A one-dimensional cluster ABC with contact forces

The real line holds one particle A of mass 4, one particle B of mass 1 and a fixed centre C. H = Σpᵢ²/2mᵢ + Σgᵢⱼδ(xᵢ − xⱼ) over three pairs (ħ = 1), where g(AB) = −4, g(AC) = −3 and g(BC) = 2. Is ABC stable, and where is the bottom E of its spectrum?

Decimal bounds, including those on the margin of stability, are rounded outwards (lower ones down, upper ones up). Percentages come from the printed bounds.

A pair of reduced mass μ has the cusp exp(−κ|x|), with κ = −μg: κ(AB) = 4 × 4/5 = 16/5, κ(AC) = 3 × 4 = 12 and κ(BC) = −2 × 1 = −2. So AB is bound at −½ × 16/5 × 4 = −32/5 and AC is bound at −½ × 12 × 3 = −18.

Share each particle's kinetic energy equally among its attractive pairs (two for A, one for B), which then have reduced masses μ(AB) = 8/9 and μ(AC) = 8. Dropping the BC repulsion leaves E ≥ −Σμg²/2 = −388/9 ≥ −43.1112.

Barta: E is at least the least Hψ/ψ of any positive ψ. The product ψ of the three cusps cancels every δ, and decays in each gap at the rate a = Σκ of the pairs spanning it. With vᵢ = −∂ᵢ ln ψ/mᵢ, the three orderings up to reflection have
ordering | a | v | Hψ/ψ = −Σ½mv² | probability
ABC | 76/5, 10 | −19/5, 26/5, 0 | −722/25 − 338/25 = −212/5 | 1/22
ACB | 76/5, 6/5 | −19/5, 0, 6/5 | −722/25 − 18/25 = −148/5 | 25/66
BAC | 6/5, 10 | −6/5, −11/5, 0 | −18/25 − 242/25 = −52/5 | 19/33
The least value, in ABC, proves E ≥ −212/5 = −42.4000. The probabilities go as 1/Πa, and averaging gives E ≤ −1052/55 ≤ −19.1272.

The v need not be a gradient. Squaring ∂ᵢ + mᵢvᵢ proves E ≥ −max Σ½mv² whenever the separation speeds of two neighbours, before and after their exchange, add up to at least −2g: 8 for AB, 6 for AC and −4 for BC. The centre C keeps v = 0. The optimum rounds to this, with v reversed and negated in mirror images.
ordering | v | Σ½mv²
ABC | −2.04, 5.16, 0 | 21.636
ACB | −3.24, 0, 1.16 | 21.668
BAC | −3.56, −2.76, 0 | 21.572
In ACB, for instance, AC has 3.24 + 2.76 = 6 with CAB and CB has 1.16 − 5.16 = −4 with ABC. Hence E ≥ −21.668.

For an upper bound, let the rate in a gap depend freely on the two groups that it separates: a = 14 for A–BC, 2 for B–AC and 11.7 for C–AB.
ordering | probability | v | Σ½mv² | contacts Σga
ABC | 0.0722 | −3.5, 2.3, 0 | 27.15 | −56 + 23.4 = −32.6
ACB | 0.4224 | −3.5, 0, 2 | 26.50 | −42 + 4 = −38
BAC | 0.5054 | −2, −2.425, 0 | 13.76 | −8 − 35.1 = −43.1
The unrounded entries give E ≤ −20.0795, and sums of 3, 8 and 24 such functions give −20.2909, −20.5082 and −20.5317 (0.50 s).

Against E ≤ −20.5317, relative gaps are 110% for shared kinetic energy, 107% for Barta and 5.3% for the unrounded v, whose bound is −21.6252 (20 ms). Dropping the BC repulsion lowers that to −25.477. Uncertified, the optimum's multipliers (and the trial state) give probability 0.390 (0.464) to BAC, 0.440 (0.456) to ACB and 0.170 (0.080) to ABC, while ⟨δ⟩ is 2.78 (2.22) for AB, 11.39 (11.81) for AC and 1.02 (1.64) for BC.

Thresholds are −18 for B + AC, −32/5 for C + AB and 0 for A + BC. So ABC is stable, by at least 2.5317 and at most 3.6252, against B + AC.